Cutting planes from counting electrons and coupling spins: 10 electrons in 8 orbitals of the molecule N=NC1CN1 with its N1–N2 bond stretched to 1.75 Å

The molecule C₂H₅N₃ (SMILES N=NC1CN1, with its heavy atoms numbered from the left), with its N1–N2 bond stretched from 1.21 to 1.75 Å. Bond lengths in Å: N1–H6 1.05; C3–H7 1.10. We keep 10 electrons in 8 localized RHF/6-31G* orbitals, and freeze the other 28. Filled in the mean field: 1 = σ(N1–H6), 2 = σ(C3–H7), 3 = sp(N1), 4 = sp(N2), 5 = π(N1–N2). Empty: 6 = π*(N1–N2), 7 = σ*(N1–H6), 8 = σ*(C3–H7).

H = Σ h_pq E_pq + ½ Σ (pq|rs)(E_pq E_rs − δ_qr E_ps), where E_pq = a_p†a_q + b_p†b_q, and a and b annihilate up and down electrons. Our bounds are for this finite model, defined by these rounded integrals, with h_pq = h_qp, (pq|rs) = (qp|rs) = (rs|pq) and all others zero. Repulsion integrals under 6 were replaced by their mean field. All energies are in millihartree.
h11 = −4288, h22 = −3081, h33 = −4264, h44 = −3593, h55 = −3816, h66 = −3513, h77 = −3229, h88 = −2169, h12 = −10, h13 = −286, h14 = 12, h15 = −28, h17 = −579, h18 = −10, h23 = 3, h24 = 38, h25 = −2, h26 = 8, h28 = −114, h34 = −44, h35 = −22, h37 = 15, h45 = 3, h47 = 14, h48 = −40, h56 = −280, h67 = 5, h68 = 16, h78 = −28
(11|11) = 760, (11|22) = 200, (11|33) = 492, (11|44) = 227, (11|55) = 470, (11|66) = 325, (11|77) = 670, (11|88) = 196, (22|22) = 704, (22|33) = 171, (22|44) = 243, (22|55) = 208, (22|66) = 265, (22|77) = 192, (22|88) = 644, (33|33) = 771, (33|44) = 266, (33|55) = 525, (33|66) = 364, (33|77) = 484, (33|88) = 170, (44|44) = 792, (44|55) = 336, (44|66) = 562, (44|77) = 222, (44|88) = 253, (55|55) = 497, (55|66) = 412, (55|77) = 435, (55|88) = 207, (66|66) = 560, (66|77) = 307, (66|88) = 269, (77|77) = 651, (77|88) = 190, (88|88) = 642
(13|13) = 19, (15|15) = 34, (16|16) = 12, (17|17) = 172, (28|28) = 157, (35|35) = 71, (36|36) = 27, (37|37) = 38, (45|45) = 17, (46|46) = 71, (48|48) = 7, (56|56) = 135, (57|57) = 18, (67|67) = 8
(11|13) = 36, (11|15) = 8, (11|17) = 55, (11|18) = 10, (11|27) = −6, (11|37) = 52, (11|47) = −14, (11|56) = 134, (22|26) = 11, (22|27) = 12, (22|28) = 14, (22|48) = −23, (22|56) = −36, (33|17) = 140, (33|37) = −51, (33|47) = −7, (33|48) = 6, (33|56) = 157, (44|17) = 33, (44|26) = −9, (44|28) = 37, (44|37) = −16, (44|47) = 28, (44|48) = 47, (44|56) = −144, (44|78) = 6, (55|13) = 21, (55|17) = 109, (55|28) = 13, (55|35) = 7, (55|48) = 8, (55|56) = 88, (66|13) = 7, (66|17) = 63, (66|24) = −7, (66|26) = −8, (66|28) = 38, (66|37) = −7, (66|47) = 12, (66|48) = 23, (66|56) = −81, (77|13) = 19, (77|15) = 7, (77|17) = 15, (77|18) = 9, (77|27) = −6, (77|37) = 39, (77|47) = −14, (77|56) = 121, (88|26) = 9, (88|27) = 11, (88|48) = −21, (88|56) = −39
(13|17) = 22, (13|37) = 20, (13|56) = 14, (15|16) = 20, (15|35) = 28, (15|36) = 17, (15|57) = 20, (15|67) = 13, (16|35) = 17, (16|36) = 10, (16|57) = 12, (16|67) = 8, (17|37) = −13, (17|56) = 49, (24|28) = −9, (28|56) = −16, (35|36) = 43, (35|57) = 14, (35|67) = 11, (36|46) = −6, (36|57) = 9, (36|67) = 7, (45|46) = −34, (47|56) = −10, (48|56) = −9, (57|67) = 11

How far can a lower bound on the energy E of the lowest singlet be raised by linear inequalities that can be derived by hand, with no new matrix conditions? The variational 2-RDM (two-electron reduced density matrix) lower bound, or bootstrap, is a semidefinite program. Its unknowns are the one- and two-body moments (expectation values), and it minimizes ⟨H⟩ under conditions that the true state meets. The moments that it finds, the minimizer, need not be those of any state. They can be taken real, and averaged over spin rotations. We start with the sum rules ⟨N⟩ = 10, ⟨E_pq N⟩ = 10⟨E_pq⟩ and ⟨S²⟩ = 0, and with ⟨O†O⟩ ≥ 0 for every O that removes two electrons (the P condition), adds two (Q) or moves one (G). At each step we try several further conditions, and keep the cheapest that gains at least two thirds as much as the best.

For orbital 1, say, n1 = E11, m1 = 2 − n1, S1 is its spin, and z1, s1 and d1 project on zero, single and double occupation. A configuration lists the number of electrons in each orbital. The upper bound comes from a trial state, here the lowest singlet eigenvector, at −22371.135. Its main configurations, with their weights rounded down, are 22222000 87.8%, 22220200 6.3%, 22221100 2.8%, 02222020 0.85%, 20222002 0.67%, 22202200 0.44%. Numbers are computed in floating point unless they are called proved. Proved bounds are rounded outwards. Unproved energies and gains can be off by 1 in their last digit, as we round them so that they add up. Working uses the printed numbers, an expectation value given without working uses the unrounded moments, and a 0 may be a small number rounded.

Step 1. P, Q and G give −22375.386, which leaves a gap of 4.251. We show a few of the moments, rounded, in units of 10⁻⁴. We mostly pick ones that differ a lot from the trial state's, or that a test below depends on.
moment | meaning | trial state | minimizer
d7 | σ*(N1–H6) doubly occupied | 111 | 132
m2m5 | holes in σ(C3–H7) times holes in π(N1–N2) | 31 | 190
m2n6 | holes in σ(C3–H7) times electrons in π*(N1–N2) | 33 | 301
m2n8 | holes in σ(C3–H7) times electrons in σ*(C3–H7) | 312 | 327
n6n7 | electrons in π*(N1–N2) times electrons in σ*(N1–H6) | 81 | 419
S5·S7 | spin correlation of π(N1–N2) and σ*(N1–H6) | 6 | 25
E71² | a pair from σ(N1–H6) to σ*(N1–H6) | −1936 | −2027
Against the trial state, the minimizer changes the terms of H that move no electrons by +2.94. Among the others, it saves most on moving a pair from σ(N1–H6) to σ*(N1–H6) (−1.57), then two electrons from σ(N1–H6) and π(N1–N2) to π*(N1–N2) and σ*(N1–H6) (−1.35), then two electrons from sp(N2) and π(N1–N2) to π*(N1–N2) and σ*(N1–H6) (−0.80).
With K = n6 + n7 + n8 electrons excited, ⟨K(K − 1)⟩/⟨K⟩ would be 1 for double excitations alone. It is 0.93 in the trial state and 1.37 in the minimizer, whose excitations come in larger bunches.

To find the numbered tests, we scan thousands of simple inequalities at the minimizer, and pick a few that it breaks, favouring short ones with a large estimated gain. For contrast, we sometimes add one that it meets.

(1) The spin of π(N1–N2) can couple to σ*(N1–H6) only while that holds one electron, and S5·S7 is −¾ in a singlet and ¼ in a triplet. So S5·S7 ≤ ¼ s7.
⟨¼ s7 − S5·S7⟩ = ¼(43) − 25 = −14.25, which is impossible. The trial state gives 4.2. Mixing in 14.25/18.45 ≈ 77% of the trial state would repair it, so alone it can close at most that much of the gap.

(2) An odd number of electrons in σ(C3–H7), π(N1–N2) and σ*(C3–H7) leaves a net spin. With Y = m2 − m5 − n8 + 1 and T = S2 − S5 + S8, Y + 2Tz is odd, so its square is at least 1, and averaging over rotations gives 3Y² + 4T² ≥ 3.
⟨Y²⟩ = ⟨1 + 3 m2 − m5 − n8 + 2 z2 + 2 z5 + 2 d8 − 2 m2m5 − 2 m2n8 + 2 m5n8⟩ = 10000 + 3(168) − 1664 − 176 + 2(80) + 2(664) + 2(82) − 2(190) − 2(327) + 2(38) = 9358
⟨T²⟩ = ⟨¾ s2 + ¾ s5 + ¾ s8 − 2 S2·S5 + 2 S2·S8 − 2 S5·S8⟩ = ¾(8) + ¾(335) + ¾(13) − 2(3) + 2(−4) − 2(−2) = 257
⟨3Y² + 4T² − 3⟩ = 3(9358) + 4(257) − 30000 = −898, which is impossible. The trial state gives 23.8.

(3) The spin of σ*(N1–H6) can't pair fully with σ(N1–H6) and π*(N1–N2) at once. They have spin j ≤ 1, and its product with a spin ½ is at least −(j + 1)/2. So S7·(S1 + S6) ≥ −s7.
⟨s7 + S1·S7 + S6·S7⟩ = 43 + (−15) + (−40) = −12, which is impossible. The trial state gives 8.1. So alone it can close at most 12/20.1 ≈ 60% of the gap.

(4) An orbital that is empty or doubly occupied acts as a spin ½ (Anderson's pseudospin), which adding a pair flips. W = ¼[(n2 − 1)(n4 − 1) + (E24² + E42²)] is a product of the pseudospins of σ(C3–H7) and sp(N2). It is ¼ or −¾ if neither is singly occupied, and otherwise 0. So W ≤ ¼(1 − s4).
⟨¼(1 − s4) − W⟩ = ⟨¼ m2 + ½ z4 − ¼ m2m4 − ½ E42²⟩ = ¼(168) + ½(55) − ¼(119) − ½(22) = 28.75, so it holds. The trial state gives 60.

A condition's cost is its number of Lagrange multipliers: one for an equation or inequality, and r(r + 1)/2 for each spin block with r rows, which makes 6304 for P, Q and G. Its gain is the rise in the bound when we add it and solve again.
condition | cost | gain
(1) alone | 1 | 0.055
(2) alone | 1 | 0.610
(3) alone | 1 | 0.017
(1) for every choice of orbitals | 56 | 0.070
(4) for every choice of orbitals | 56 | 0.000
(2) for every choice of orbitals | 168 | 0.614
(3) for every choice of orbitals | 168 | 0.027
We keep (2) alone, and the gap falls to 3.641.

Step 2.
moment | meaning | trial state | minimizer
m2n6 | holes in σ(C3–H7) times electrons in π*(N1–N2) | 33 | 231
n6n7 | electrons in π*(N1–N2) times electrons in σ*(N1–H6) | 81 | 369
S2·S6 | spin correlation of σ(C3–H7) and π*(N1–N2) | 0 | −16
S5·S7 | spin correlation of π(N1–N2) and σ*(N1–H6) | 6 | 28
E61E75 | electrons from σ(N1–H6) to π*(N1–N2) and from π(N1–N2) to σ*(N1–H6) | −66 | −317
⟨K(K − 1)⟩/⟨K⟩ is 1.37, against 0.93 in the trial state.

(5) W = S6·S7 − 3 S5·S7 vanishes unless σ*(N1–H6) has an unpaired electron. If only orbital 6 has one too, W ≥ −¾, and if only 5 has, W ≥ −¾. If both have, W is −½ in the quartet and ½ ± ½√13 in the doublets. So, rounding down, W ≥ −(11/8) s7.
⟨(11/8) s7 + S6·S7 − 3 S5·S7⟩ = (11/8)(48) + (−38) − 3(28) = −56, which is impossible. The trial state gives 21.7. So alone it can close at most 56/77.7 ≈ 72% of the gap.

(6) An odd number of electrons in σ(N1–H6), π*(N1–N2) and σ*(N1–H6) leaves a net spin. With Y = m1 + n6 − n7 − 1 and T = S1 + S6 + S7, Y + 2Tz is odd, so 3Y² + 4T² ≥ 3.
⟨Y²⟩ = ⟨1 − m1 − n6 + 3 n7 + 2 z1 + 2 d6 + 2 d7 + 2 m1n6 − 2 m1n7 − 2 n6n7⟩ = 10000 − 257 − 1819 + 3(308) + 2(104) + 2(694) + 2(130) + 2(257) − 2(489) − 2(369) = 9502
⟨T²⟩ = ⟨¾ s1 + ¾ s6 + ¾ s7 + 2 S1·S6 + 2 S1·S7 + 2 S6·S7⟩ = ¾(48) + ¾(431) + ¾(48) + 2(−10) + 2(−15) + 2(−38) ≈ 269
⟨3Y² + 4T² − 3⟩ = 3(9502) + 4(269) − 30000 = −418, which is impossible. The trial state gives 292. So alone it can close at most 418/710 ≈ 59% of the gap.

(7) The spin of σ(C3–H7) can't pair fully with π(N1–N2), π*(N1–N2) and σ*(C3–H7) at once. They have spin j ≤ 3/2. So S2·(S5 + S6 + S8) ≥ −(5/4) s2.
⟨(5/4) s2 + S2·S5 + S2·S6 + S2·S8⟩ = (5/4)(14) + (−6) + (−16) + (−5) = −9.5, which is impossible. The trial state gives 3.3. So alone it can close at most 9.5/12.8 ≈ 74% of the gap.

A triangle inequality says that the probabilities of an occupation pattern on three spin orbitals and of its opposite have a nonnegative sum.
condition | cost | gain
(5) alone | 1 | 0.059
(6) alone | 1 | 0.161
(7) alone | 1 | 0.012
(1) alone | 1 | 0.068
(1) for every choice of orbitals | 56 | 0.075
(6) for every choice of orbitals | 168 | 0.261
(5) for every choice of orbitals | 336 | 0.066
all triangle inequalities | 1120 | 0.335
We keep (6) for every choice of orbitals, and the gap falls to 3.380.

Step 3.
moment | meaning | trial state | minimizer
m2n6 | holes in σ(C3–H7) times electrons in π*(N1–N2) | 33 | 222
m2n8 | holes in σ(C3–H7) times electrons in σ*(C3–H7) | 312 | 323
m4n8 | holes in sp(N2) times electrons in σ*(C3–H7) | 4 | 170
E65 | an electron from π(N1–N2) to π*(N1–N2) | −1670 | −1636
E61E75 | electrons from σ(N1–H6) to π*(N1–N2) and from π(N1–N2) to σ*(N1–H6) | −66 | −297
⟨K(K − 1)⟩/⟨K⟩ is 1.30, against 0.93 in the trial state.

(8) An odd number of electrons in σ(C3–H7), sp(N2) and σ*(C3–H7) leaves a net spin. With Y = m2 + m4 − n8 − 1 and T = S2 + S4 + S8, Y + 2Tz is odd, so 3Y² + 4T² ≥ 3.
⟨Y²⟩ = ⟨1 − m2 − m4 + 3 n8 + 2 z2 + 2 z4 + 2 d8 + 2 m2m4 − 2 m2n8 − 2 m4n8⟩ = 10000 − 168 − 147 + 3(170) + 2(79) + 2(52) + 2(79) + 2(151) − 2(323) − 2(170) = 9931
⟨T²⟩ = ⟨¾ s2 + ¾ s4 + ¾ s8 + 2 S2·S4 + 2 S2·S8 + 2 S4·S8⟩ = ¾(10) + ¾(42) + ¾(11) + 2(1) + 2(−5) + 2(−7) = 25.25
⟨3Y² + 4T² − 3⟩ = 3(9931) + 4(25.25) − 30000 = −106, which is impossible. The trial state gives 6.7.

condition | cost | gain
(8) alone | 1 | 0.046
(8) for every choice of orbitals | 56 | 0.074
(1) for every choice of orbitals | 56 | 0.027
all triangle inequalities | 1120 | 0.074
We keep (8) for every choice of orbitals, and the gap falls to 3.306.

One more scan finds no promising inequality that differs much from the earlier tests, so we stop.

Erdahl's T1 condition is ⟨O†O + OO†⟩ ≥ 0 for any sum O of products of three annihilators. The three-body terms cancel. T2 is like T1, but for products of a creator followed by two annihilators. T2′ extends T2 by letting each of its two squares add its own single annihilators, on any of the same orbitals, to O.
These three additions cost 225, and close 22% of the gap. Leaving out each addition in turn would lose 0.000, 0.226 and 0.074. So (2) could now be dropped. For comparison, P, Q and G would leave 1.453 with all of T1 at a cost of 15792, or 0.091 with all of T2′ at a cost of 164856. On top of all of T2′, our inequalities would add next to nothing.

For the conditions that we kept, the Lagrange multipliers write H as a constant plus terms with nonnegative expectation values (a sum-of-squares certificate, too long to print). Rounding them and the trial state, checking in exact arithmetic and rounding the result outwards proves −22374.441 ≤ E ≤ −22371.134.
Evaluating the certificate in the trial state shows where the remaining gap is, rounded so as to add up: 0.078 in P, 0.939 in Q, 2.034 in G, 0.232 in (6) for every choice of orbitals and 0.023 in (8) for every choice of orbitals. The other condition has under 0.001.